Testing a local energy checked on a grid for a quadratic-plus-quartic potential on the line

(a) A particle on the line has H = −d²/dx² + V with V = x⁴/2 − x² (ħ²/2m = 1). E₀ is its lowest energy. The ground state has no node, so work among even states. By symmetry all formulas are written for x > 0. Let C be the least value of Hξ/ξ at x = 1, 2 and 3, where ξ > 0 has −ξ′/ξ = x² − x. Prove or refute the claim E₀ ≥ C.
(b) As in (a), with V = x⁴ − x² and −ξ′/ξ = x² − x/2.
(c) As in (a), with V = 2x⁴ − x² and −ξ′/ξ = 2x² − 2x.

Bounds are rounded outwards (lower ones down, upper ones up). Gaps and percentages come from the rounded numbers as printed.

(a) The local energy is x⁴/2 − x² + (2x − 1) − (x⁴ − 2x³ + x²) = −x⁴/2 + 2x³ − 2x² + 2x − 1, with the values
  x = 1: −1/2 + 2 − 2 + 2 − 1 = 1/2
  x = 2: −8 + 16 − 8 + 4 − 1 = 3
  x = 3: −81/2 + 54 − 18 + 6 − 1 = 1/2
so C = 1/2 = 0.5. But as x → 0 it tends to −1, which is lower, so Barta's inequality with ξ does not give C.

The state ψ = e^(−ax²/2) has ⟨xⁿ⁺²⟩/⟨xⁿ⟩ = (n + 1)/(2a), and kinetic energy a/2. So ⟨H⟩ = a/2 + 3/(8a²) − 1/(2a), which has a minimum near a = 0.861, and a = 1 gives E₀ ≤ 1/2 + 3/8 − 1/2 = 3/8 = 0.375. That is less than C, so the claim is false.

A valid lower bound. For real W(x), integrating ‖ψ′ + Wψ‖² by parts gives H = A†A + U, with A = d/dx + W and U = V + W′ − W² (W(0) = 0 leaves no boundary term). As A†A ≥ 0, E₀ ≥ inf U, and a number lies under U if the difference can be written with no negative term. With W = bx² + ax, U = (1/2 − b²)x⁴ − 2abx³ − (a² + 1)x² + 2bx + a, and inf U is largest near a = 0.145 and b = 0.444. For W = x²/2 + x/8,
  W′ = x + 1/8 and W² = x⁴/4 + x³/8 + x²/64
  U = x⁴/4 − x³/8 − 65x²/64 + x + 1/8
  U − 1/8 = x⁴/4 − x³/8 − 65x²/64 + x = x(x − 3/2)²(x/4 + 39/640) + (361/640)x(x − 47/38)² ≥ 0
so E₀ ≥ 1/8 = 0.125.

So 0.125 ≤ E₀ ≤ 0.375, a gap of 31% of the zero-point energy (0.795). Numerically (uncertified) E₀ ≈ 0.2945. On the same scale the lower bound misses it by 21%, and the upper by 10%. C = 0.5 lies above the numerical E₀ by 26% of that scale.

(b) The local energy is x⁴ − x² + (2x − 1/2) − (x⁴ − x³ + x²/4) = x³ − 5x²/4 + 2x − 1/2, with the values
  x = 1: 1 − 5/4 + 2 − 1/2 = 5/4
  x = 2: 8 − 5 + 4 − 1/2 = 13/2
  x = 3: 27 − 45/4 + 6 − 1/2 = 85/4
so C = 5/4 = 1.25. But as x → 0 it tends to −1/2, which is lower, so Barta's inequality with ξ does not give C.

The state ψ = e^(−ax²/2) has ⟨xⁿ⁺²⟩/⟨xⁿ⟩ = (n + 1)/(2a), and kinetic energy a/2. So ⟨H⟩ = a/2 + 3/(4a²) − 1/(2a), which has a minimum near a = 1.21, and a = 1 gives E₀ ≤ 1/2 + 3/4 − 1/2 = 3/4 = 0.75. That is less than C, so the claim is false.

A valid lower bound. With W = bx² + ax, U = (1 − b²)x⁴ − 2abx³ − (a² + 1)x² + 2bx + a, and inf U is largest near a = 0.500 and b = 0.500. For W = x²/2 + x/2,
  W′ = x + 1/2 and W² = x⁴/4 + x³/2 + x²/4
  U = 3x⁴/4 − x³/2 − 5x²/4 + x + 1/2
  U − 1/2 = 3x⁴/4 − x³/2 − 5x²/4 + x = x(x − 1)²(3x/4 + 1) ≥ 0
so E₀ ≥ 1/2 = 0.5.

So 0.500 ≤ E₀ ≤ 0.750, a gap of 28% of the zero-point energy (0.908). Numerically (uncertified) E₀ ≈ 0.6577. On the same scale the lower bound misses it by 17%, and the upper by 10%. C = 1.25 lies above the numerical E₀ by 65% of that scale.

(c) The local energy is 2x⁴ − x² + (4x − 2) − (4x⁴ − 8x³ + 4x²) = −2x⁴ + 8x³ − 5x² + 4x − 2, with the values
  x = 1: −2 + 8 − 5 + 4 − 2 = 3
  x = 2: −32 + 64 − 20 + 8 − 2 = 18
  x = 3: −162 + 216 − 45 + 12 − 2 = 19
so C = 3. But as x → 0 it tends to −2, which is lower, so Barta's inequality with ξ does not give C.

The state ψ = e^(−ax²/2) has ⟨xⁿ⁺²⟩/⟨xⁿ⟩ = (n + 1)/(2a), and kinetic energy a/2. So ⟨H⟩ = a/2 + 3/(2a²) − 1/(2a), which has a minimum near a = 1.63, and a = 3/2 gives E₀ ≤ 3/4 + 2/3 − 1/3 = 13/12 < 1.084. That is less than C, so the claim is false.

A valid lower bound. With W = bx² + ax, U = (2 − b²)x⁴ − 2abx³ − (a² + 1)x² + 2bx + a, and inf U is largest near a = 0.853 and b = 0.617. For W = 2x²/3 + 5x/6,
  W′ = 4x/3 + 5/6 and W² = 4x⁴/9 + 10x³/9 + 25x²/36
  U = 14x⁴/9 − 10x³/9 − 61x²/36 + 4x/3 + 5/6
  U − 5/6 = 14x⁴/9 − 10x³/9 − 61x²/36 + 4x/3 = (14/9)x²(x − 1)² + 2x(x − 13/16)² + 5x/384 ≥ 0
so E₀ ≥ 5/6 > 0.833.

So 0.833 ≤ E₀ ≤ 1.084, a gap of 22% of the zero-point energy (1.15). Numerically (uncertified) E₀ ≈ 1.0296. On the same scale the lower bound misses it by 17%, and the upper by 4.7%. C = 3 lies above the numerical E₀ by 171% of that scale.